Limits on short-range order in an alloy on the tetragonal hyperhoneycomb net

The infinite tetragonal hyperhoneycomb net has sites (0,1,−1), (0,0,0), (0,0,2), (1,0,3), repeated with periods (2,0,0), (0,2,0) and (1,1,6), with metric R² = 3x² + 3y² + z². A fraction θ of the sites hold solute atoms (n = 1), and the rest host atoms (n = 0). Each symmetry class of pairs has a mean P = ⟨nᵢnⱼ⟩ and a Warren–Cowley parameter α = (P − θ²)/(θ − θ²).

class | R² | example | pairs per site
1 | 4 | (0,1,−1) to (0,0,0), Δz = ±1 | 1
1′ | 4 | (0,0,0) to (0,0,2), Δz = ±2 | 1/2
2 | 12 | (0,0,0) to (1,0,3), Δz = ±3 | 2
2′ | 12 | (0,0,0) to (0,2,0), ends share 1 class-1 neighbour | 1

Bound α₂′ from both sides, over all arrangements with (θ, α₁, α₁′, α₂) = (2/5, −0.1, 0.6, −0.5), (1/3, 0.4, −0.35, 0.2) or (1/5, −0.25, −0.2, 0.2).

An inequality that holds in every state of a small cluster can be averaged over all the cluster's symmetry images. That makes it a linear constraint on the moments (θ, P₁, P₁′, P₂, P₂′) in any configuration, periodic or not. Below, a, b, c, … are the values on a cluster's sites, in order, and brackets give the classes of their pairs. Coexisting domains of periodic structures attain any weighted mean of their moments.

For (2/5, −0.1, 0.6, −0.5), P = (4 + 6α)/25.
Trivially P₁ ≥ 0, so α₁ ≥ −2/3. Let I be solute atoms only where 4x + 2y + z ≡ 0, 5, 10, 11 mod 12 (12-site cell, space group Fdd2), with moments (1/3, 0, 0, 1/6, 0). Let II be solute atoms only where z ≡ 0 mod 2 (4-site cell, space group I-4m2), with moments (1/2, 0, 1/2, 0, 1/2). The mixture (3/5) I + (2/5) II attains it.
On the pair a (0,1,−1), b (0,0,0) [in class 1], L₁ = ⟨a(1−b)⟩ = θ − P₁ ≥ 0.
P₁ = θ − L₁ ≤ 2/5, so α₁ ≤ 1. Let III be the pure host, with moments (0, 0, 0, 0, 0). Let IV be the pure solute, with moments (1, 1, 1, 1, 1). The mixture (3/5) III + (2/5) IV attains it.

Now fix α₁ = −0.1, so that P₁ = 17/125.
Trivially P₁′ ≥ 0, so α₁′ ≥ −2/3. Let V be solute atoms only where z ≡ 2 mod 3 (4-site cell, space group I4₁md), with moments (1/2, 0, 0, 1/2, 1/2). Let VI be solute atoms only at (1,3,−6), (1,1,−4), (0,3,−3), (0,1,−1), (0,0,0), (0,2,2), (1,0,3), (1,2,5), (1,3,6), (1,1,8), (0,3,9), (0,1,11), with periods (2,2,0), (2,−2,0), (1,1,18) (24-site cell, space group P2₁), with moments (1/2, 1/4, 0, 1/4, 0). The mixture (1/5) III + (32/125) V + (68/125) VI attains it.
On (0,0,0), (0,0,2) [in class 1′], L₂ = ⟨a(1−b)⟩ = θ − P₁′ ≥ 0.
P₁′ = θ − L₂ ≤ 2/5, so α₁′ ≤ 1. The mixture (42/125) III + (66/125) II + (17/125) IV attains it.

Now fix α₁′ = 0.6, so that P₁ = 17/125 and P₁′ = 38/125.
On the triangle a (0,1,−1), b (0,0,0), c (0,0,2) [ab in class 1; bc in 1′; ac in 2], the integer N = a−b+c has ⟨N⟩ = θ and ⟨N²⟩ = 3θ − 2P₁ − 2P₁′ + 2P₂, so N(N−1) ≥ 0 gives L₃ = θ − P₁ − P₁′ + P₂ ≥ 0.
P₂ = P₁ + P₁′ + L₃ − θ ≥ 1/25, so α₂ ≥ −1/2. Let VII be solute atoms only where x − y ≡ 0 mod 3 (12-site cell, space group Fddd), with moments (1/3, 0, 1/3, 0, 0). Let VIII be solute atoms only where 2x + z ≡ 1, 2 mod 4 (4-site cell, space group Imma), with moments (1/2, 1/2, 0, 0, 1/2). The mixture (18/25) VII + (6/125) II + (24/125) VIII + (1/25) IV attains it.
On the sites of L₃, (a+b−c)(a+b−c−1) ≥ 0 gives L₄ = θ + P₁ − P₁′ − P₂ ≥ 0.
P₂ = θ + P₁ − P₁′ − L₄ ≤ 29/125, so α₂ ≤ 3/10. The mixture (42/125) III + (24/125) V + (42/125) II + (17/125) IV attains it.

Now fix α₂ = −0.5, so that P₁ = 17/125, P₁′ = 38/125 and P₂ = 1/25.
On (0,1,−3), (0,0,0), (0,2,0) [ab, ac in 2; bc in 2′], (a+b+c−1)(a+b+c−2) ≥ 0 gives L₅ = 1 − 3θ + 2P₂ + P₂′ ≥ 0.
P₂′ = 3θ + L₅ − 1 − 2P₂ ≥ 3/25, so α₂′ ≥ −1/6. Let IX be solute atoms only where x − y ≡ 0, 1 mod 4 (8-site cell, space group P2/c), with moments (1/2, 1/4, 1/2, 1/4, 0). The mixture (3/5) VII + (6/125) II + (4/25) IX + (24/125) VIII attains it.
On (0,0,0), (0,2,0) [in class 2′], L₆ = ⟨b(1−a)⟩ = θ − P₂′ ≥ 0.
P₂′ = θ − L₆ ≤ 2/5, so α₂′ ≤ 1. The mixture (6/25) III + (66/125) II + (24/125) VIII + (1/25) IV attains it. These bounds on α₂′ span 70% of a lone pair's range, −2/3 to 1.

For (1/3, 0.4, −0.35, 0.2), P = (1 + 2α)/9, so P₁ = 1/5, P₁′ = 1/30 and P₂ = 7/45.
On (0,1,−1), (0,0,0), (0,2,0) [ab, ac in 1; bc in 2′], (b+c−a)(b+c−a−1) ≥ 0 gives L₇ = θ − 2P₁ + P₂′ ≥ 0.
P₂′ = 2P₁ + L₇ − θ ≥ 1/15, so α₂′ ≥ −1/5. The mixture (16/45) III + (23/45) VI + (1/45) IX + (4/45) VIII + (1/45) IV attains it.
P₂′ = θ − L₆ ≤ 1/3, so α₂′ ≤ 1. Let X be solute atoms only where z ≡ 0, 5 mod 9 (12-site cell, space group I4₁/amd), with moments (1/3, 0, 0, 0, 1/3). The mixture (16/45) III + (1/30) X + (11/45) V + (1/3) VIII + (1/30) IV attains it. These bounds on α₂′ span 80% of a lone pair's range, −1/2 to 1.

For (1/5, −0.25, −0.2, 0.2), P = (1 + 4α)/25, so P₁ = 0, P₁′ = 1/125 and P₂ = 9/125.
Trivially P₂′ ≥ 0, so α₂′ ≥ −1/4. Let XI be solute atoms only where 3x − 3y + 2z ≡ 1, 3 mod 12 (8-site cell, space group C222₁), with moments (1/4, 0, 0, 0, 0). The mixture (44/125) III + (24/125) XI + (54/125) I + (3/125) VII attains it.
P₂′ = θ − L₆ ≤ 1/5, so α₂′ ≤ 1. The mixture (12/25) III + (9/25) X + (18/125) V + (2/125) II attains it. These bounds on α₂′ span 100% of a lone pair's range, −1/4 to 1.

The searches whose results were kept took 0.01 s, with candidate clusters and inequalities already listed.